When does the finite-range well ln²(r)/r first bind in two dimensions, |m| = 1? Pointwise and averaged bounds

Take H = −∇² − g v(r) (ħ = 1, mass ½) in the continuum in two dimensions, with v(r) = ln²(r)/r for r < 1 and v = 0 beyond. Bound states with |m| = 1 appear at g = g₁, g₂, …. Write the radial function at zero energy as r f, and bound g₁ by iterating from f₀ = 1 − 2r/3. Compare the start 1 − r²/2, and the case of |m| = 2.

Bounds are rounded outwards (lower ones down, upper ones up), and Temple's parameter ρ is rounded down. Errors and gaps come from the printed numbers.

Let h = Gf be the bounded solution of −h″ − 3h′/r = v f on r ≤ 1 with h′(1) = −2h(1), which joins on to the radial function 1/r outside. G has a positive kernel and eigenvalues 1/gⱼ, so g₁ lies between the extremes of f/Gf for any positive f (Collatz–Wielandt). Put fₙ₊₁ = Gfₙ.

v f₀ = ln²(r)/r − 2 ln²(r)/3
f₁ = 11/12 − 26r/27 + 8r ln(r)/9 − r ln²(r)/3 + 7r²/96 − r² ln(r)/8 + r² ln²(r)/12
f₀/f₁ has its minimum 1/(11/12) = 12/11 ≈ 1.0909 at r = 0, and has its maximum (1/3)/(23/864) = 288/23 ≈ 12.522 at r = 1.
v f₁ = 11 ln²(r)/(12r) − 26 ln²(r)/27 + 8 ln³(r)/9 − ln⁴(r)/3 + 7r ln²(r)/96 − r ln³(r)/8 + r ln⁴(r)/12
f₂ = 4013/7776 − 143r/162 + 22r ln(r)/27 − 11r ln²(r)/36 + 2645r²/6912 − 407r² ln(r)/576 + 509r² ln²(r)/864 − 17r² ln³(r)/72 + r² ln⁴(r)/24 − 120797r³/12150000 + 5431r³ ln(r)/202500 − 3533r³ ln²(r)/108000 + 109r³ ln³(r)/5400 − r³ ln⁴(r)/180
f₁/f₂ has its minimum (11/12)/(4013/7776) = 7128/4013 ≈ 1.7762 at r = 0, and has its maximum (23/864)/(394291/64800000) = 1725000/394291 ≈ 4.3749 at r = 1. Then f₃ and f₄ are found in the same way, but not written out.

G is symmetric, so aᵢ₊ⱼ = ∫₀¹ r³ v fᵢ fⱼ dr depends only on i + j, and each aₖ/aₖ₊₁ is a Rayleigh quotient above g₁.
a₀ = 2/27 − 1/24 + 8/1125 = 1067/27000 ≈ 0.03951852
a₁ = 2837863/291600000 ≈ 0.009732040, a₀/a₁ = 11523600/2837863 ≈ 4.060661
a₂ ≈ 0.0029719140, a₁/a₂ ≈ 3.274671
a₃ ≈ 0.00098491247, a₂/a₃ ≈ 3.017440
a₄ ≈ 0.00033797482, a₃/a₄ ≈ 2.914159

Temple's inequality needs a number ρ ≤ g₂. Here Tr G = ∫₀¹ r v dr/2 = 1, so g₁ ≤ a₁/a₂ ≤ 3.275 gives g₂ ≥ 1/(1 − 1/3.275) ≥ 1.43, which is no use, being below g₁. Likewise Tr G² = 19/108 ≈ 0.17593 gives g₂ ≥ 3.47. Likewise Tr G³ = 353/6912 ≈ 0.051071 gives g₂ ≥ 3.53. With ρ = 3.53, g₁ ≥ (ρaₖ₊₁ − aₖ)/(ρaₖ₊₂ − aₖ₊₁) if the numerator is positive, and k = 2 gives about 0.000504827/0.000208139. The row for fₙ gives the extremes of fₙ₋₁/fₙ, and then Temple's lower and Rayleigh's upper bound from the unrounded moments up to a₂ₙ, each pair with its relative gap.

iterate | least ratio | greatest | gap/g₁ | Temple | Rayleigh | gap/g₁
f₁ | 1.09 | 12.53 | 405% | none | 3.28 | open
f₂ | 1.77 | 4.38 | 92% | 2.42 | 2.915 | 18%
f₃ | 2.21 | 3.36 | 41% | 2.759 | 2.848 | 3.1%
f₄ | 2.48 | 3.05 | 20% | 2.812 | 2.8327 | 0.73%

A validated node count gives 2.82803 < g₁ < 2.82804, and g₂ ≈ 5.730. Measured from the middle of that interval, the last step divided the least ratio's error by 1.8 and Rayleigh's by 4.3. Knowing g₂ ≥ 5.72 would raise Temple's bound at f₂ to 2.806, and cut its error from 14% to 0.78%.

Starting instead from f₀ = 1 − r²/2:
v f₀ = ln²(r)/r − r ln²(r)/2
f₁ = 53/54 − 26r/27 + 8r ln(r)/9 − r ln²(r)/3 + 49r³/3375 − 8r³ ln(r)/225 + r³ ln²(r)/30
f₀/f₁ has its minimum 1/(53/54) = 54/53 ≈ 1.0189 at r = 0, and has its maximum (1/2)/(223/6750) = 3375/223 ≈ 15.135 at r = 1.
v f₁ = 53 ln²(r)/(54r) − 26 ln²(r)/27 + 8 ln³(r)/9 − ln⁴(r)/3 + 49r² ln²(r)/3375 − 8r² ln³(r)/225 + r² ln⁴(r)/30
f₂ = 985787/1728000 − 689r/729 + 212r ln(r)/243 − 53r ln²(r)/162 + 2645r²/6912 − 407r² ln(r)/576 + 509r² ln²(r)/864 − 17r² ln³(r)/72 + r² ln⁴(r)/24 − 38873r⁴/46656000 + 2279r⁴ ln(r)/777600 − 3017r⁴ ln²(r)/648000 + 41r⁴ ln³(r)/10800 − r⁴ ln⁴(r)/720
f₁/f₂ has its minimum (53/54)/(985787/1728000) = 1696000/985787 ≈ 1.7205 at r = 0, and has its maximum (223/6750)/(167563/23328000) = 770688/167563 ≈ 4.5994 at r = 1.
a₀ = 2/27 − 2/125 + 1/686 = 137831/2315250 ≈ 0.05953180
a₁ ≈ 0.013477548, a₀/a₁ ≈ 4.417109
a₂ ≈ 0.0039932166, a₁/a₂ ≈ 3.375111
So a₁/a₂ gives g₁ ≤ 3.38, an error of 20% instead of 16%, and f₁/f₂ lies between 1.72 and 4.60, a gap of 102% instead of 92%.

For |m| = 2, the radial function is r²f, −h″ − 5h′/r = v f with h′(1) = −4h(1), and aᵢ₊ⱼ = ∫₀¹ r⁵ v fᵢ fⱼ dr. From f₀ = 1 − 4r/5:
v f₀ = ln²(r)/r − 4 ln²(r)/5
f₁ = 9/20 − 62r/125 + 12r ln(r)/25 − r ln²(r)/5 + 13r²/270 − 4r² ln(r)/45 + r² ln²(r)/15
f₀/f₁ has its minimum 1/(9/20) = 20/9 ≈ 2.2222 at r = 0, and has its maximum (1/5)/(29/13500) = 2700/29 ≈ 93.103 at r = 1.
v f₁ = 9 ln²(r)/(20r) − 62 ln²(r)/125 + 12 ln³(r)/25 − ln⁴(r)/5 + 13r ln²(r)/270 − 4r ln³(r)/45 + r ln⁴(r)/15
f₂ = 168667/1458000 − 279r/1250 + 27r ln(r)/125 − 9r ln²(r)/100 + 9043r²/81000 − 1457r² ln(r)/6750 + 871r² ln²(r)/4500 − 19r² ln³(r)/225 + r² ln⁴(r)/60 − 247147r³/61261515 + 33562r³ ln(r)/2917215 − 4213r³ ln²(r)/277830 + 68r³ ln³(r)/6615 − r³ ln⁴(r)/315
f₁/f₂ has its minimum (9/20)/(168667/1458000) = 656100/168667 ≈ 3.8899 at r = 0, and has its maximum (29/13500)/(1245571/13613670000) = 29244180/1245571 ≈ 23.479 at r = 1.
a₀ = 2/125 − 2/135 + 32/8575 = 5692/1157625 ≈ 0.004916964
a₁ ≈ 0.0002407301, a₀/a₁ ≈ 20.42521
a₂ ≈ 0.00001703567, a₁/a₂ ≈ 14.13094
a₃ ≈ 1.439738×10⁻⁶, a₂/a₃ ≈ 11.83248
a₄ ≈ 1.338853×10⁻⁷, a₃/a₄ ≈ 10.75352
Tr G³ = 1771/972000 ≈ 0.0018220 and g₁ ≤ a₁/a₂ ≤ 14.131 allow ρ = 8.79. That is too low for Temple's inequality at f₂, so the least value of f₁/f₂ and the quotient a₃/a₄ leave 3.88 ≤ g₁ ≤ 10.76.